Ground-state bootstrap of coupled anharmonic modes

On the whole of ℝ², with ħ = 1, H = ½(p_x² + p_y²) + V and
  V = x² + 0.1x⁴ − 0.5y² + y⁴ − 0.1x + 2x²y².
Bound the ground energy E₀ on both sides.

Bounds, including derived ones, are rounded outwards (lower ones down, upper ones up). Widths, growth factors and percentages come from the printed numbers, and keep two significant digits.

The ground state is invariant under y → −y. The partial derivatives of V are
  V_x = 0.4x³ + 4xy² + 2x − 0.1
  V_y = 4x²y + 4y³ − y
Stationarity, ⟨[H, O]⟩ = 0, gives
  O = xp_x: ⟨p_x²⟩ = 0.4⟨x⁴⟩ + 4⟨x²y²⟩ + 2⟨x²⟩ − 0.1⟨x⟩
  O = yp_y: ⟨p_y²⟩ = 4⟨x²y²⟩ + 4⟨y⁴⟩ − ⟨y²⟩
  O = p_x: 0.4⟨x³⟩ + 4⟨xy²⟩ + 2⟨x⟩ − 0.1 = 0
So E₀ = ⟨ε⟩, with ε = 0.3x⁴ + 6x²y² + 3y⁴ + 2x² − y² − 0.15x.

Every state has ⟨O†O⟩ ≥ 0, and the ground state also has ⟨O†[H, O]⟩ ≥ 0, as O cannot lower its energy. For O = ∂_x + W, with a polynomial W, these are ⟨P⟩ ≥ 0 and ⟨N⟩ ≥ 0, where
  P = xV_x + W² − W_x, N = ½V_xx − 2WV_x + 0.5|∇W|², and likewise in the other variables.

From below:
  O = ∂_x + 1.6x: P₁ = 0.4x⁴ + 4x²y² + 4.56x² − 0.1x − 1.6
  O = ∂_y + 1.1y + 0.1xy: P₂ = 4.01x²y² + 4y⁴ + 0.22xy² + 0.21y² − 0.1x − 1.1
  ε − 0.5P₁ − 0.5P₂ = 0.1x⁴ + 1.995x²y² + y⁴ − 0.11xy² − 0.28x² − 1.105y² − 0.05x + 1.35
This equals 1.03 + Σ vᵀGv, where the positive pivots of G's Gaussian elimination show that it is a sum of squares:
  v = (y², x², x, 1), G = [1, 0.2975, 0.041, −0.5571; 0.2975, 0.1, 0, −0.16; 0.041, 0, 0.04, −0.025; −0.5571, −0.16, −0.025, 0.32], pivots ≈ 1.0, 0.011, 0.025, 0.0062
  v = (xy, y), G = [1.4, −0.096; −0.096, 0.0092], pivots ≈ 1.4, 0.0026
Hence E₀ ≥ 1.03.

From above:
  O = ∂_x + 2.3x: N₃ = −1.84x⁴ − 18.4x²y² − 8.6x² + 2y² + 0.46x + 3.645
  O = ∂_y + 2.9y: N₄ = −23.2x²y² − 23.2y⁴ + 2x² + 11.8y² + 3.705
  −ε − 0.22N₃ − 0.17N₄ − 0.02V_x = 0.1048x⁴ + 1.992x²y² + 0.944y⁴ − 0.008x³ − 0.08xy² − 0.448x² − 1.446y² + 0.0088x − 1.42975
This equals −2 + Σ vᵀGv:
  v = (y², x², x, 1), G = [0.944, 0.296, −0.006, −0.7245; 0.296, 0.1048, −0.004, −0.23; −0.006, −0.004, 0.012, 0.0044; −0.7245, −0.23, 0.0044, 0.57025], pivots ≈ 0.94, 0.012, 0.012, 0.014
  v = (xy, y), G = [1.4, −0.034; −0.034, 0.003], pivots ≈ 1.4, 0.0022
Hence E₀ ≤ 2.

Give weight 1 to x and y and weight 2 to each momentum. Both conditions, for all O up to a total weight, and stationarity, for products of two such O, form a semidefinite program in the moments. Its least and greatest ⟨H⟩ bound E₀, and its duals are checked exactly. The width between the bounds is relative to the zero-point energy, E₀ − min V ≈ 1.49.

constraints | free moments | lower | upper | width | seconds
⟨V⟩ with position moments only | 8 | −0.0642 | none | — | 0.02
weight 2, without ⟨O†[H, O]⟩ ≥ 0 | 7 | 1.06 | none | — | 0.03
weight 2 (8 operators) | 10 | 1.06 | 1.98 | 0.62 | 0.04
weight 3 (16 operators) | 20 | 1.4206 | 1.463 | 0.028 | 0.07
weight 4 (30 operators) | 30 | 1.423888 | 1.42446 | 3.8×10⁻⁴ | 0.2
weight 5 (50 operators) | 48 | 1.42390527 | 1.42390625 | 6.6×10⁻⁷ | 0.7
weight 6 (80 operators) | 65 | 1.42390530 | 1.42390532 | 1.3×10⁻⁸ | 2

Trial states give E₀ ≤ 1.4327 (Hartree product) and E₀ ≤ 1.42390531 (44 oscillator states a variable). The bootstrap's upper bound passes the first at weight 4.

With constraints left out at weight 4, each bound's distance from the opposite end of the best interval, [1.42390530, 1.42390531], grows by the factor in brackets:

restriction | lower | upper
no product of two momenta | 1.42375 (×9.0) | 1.42458 (×1.2)
no O above weight 2 mixes variables | 1.4152 (×500) | 1.467 (×78)
⟨O†O⟩ only to weight 3 | 1.4216 (×130) | 1.437 (×24)
no O of weight 4 acts on x | 1.42306 (×49) | 1.444 (×36)
no O of weight 4 acts on y | 1.4213 (×150) | 1.463 (×70)

The same constraints bound other means. The further columns are uncertified.

mean of | certified at weight 4 | a loose optimum at weight 2, without ⟨O†[H, O]⟩ ≥ 0 | Hartree product state
x | [0.02996, 0.03025] | 0.024 | 0.029
x² | [0.27478, 0.27492] | 0.30 | 0.27
y² | [0.28768, 0.28817] | 0.46 | 0.28
x²y² | [0.07072, 0.07086] | 0.00026 | 0.077
x⁴ | [0.22517, 0.22542] | 0.53 | 0.22
p_x² | [0.91984, 0.92008] | 0.82 | 0.93

The variance of x is at least 0.273, so the dipole sum rule makes its polarizability at least 4 × 0.273² ≥ 0.298. A Gaussian with variances 0.27 and 0.27, centred at (0.03, 0), gives E₀ ≤ 1.4459, above the best upper bound by 1.5% of the zero-point energy. The harmonic approximation min V + ½Σω, with min V ≈ −0.0642 and ω ≈ 1.405, 1.736, gives 1.5063, which is provably too high.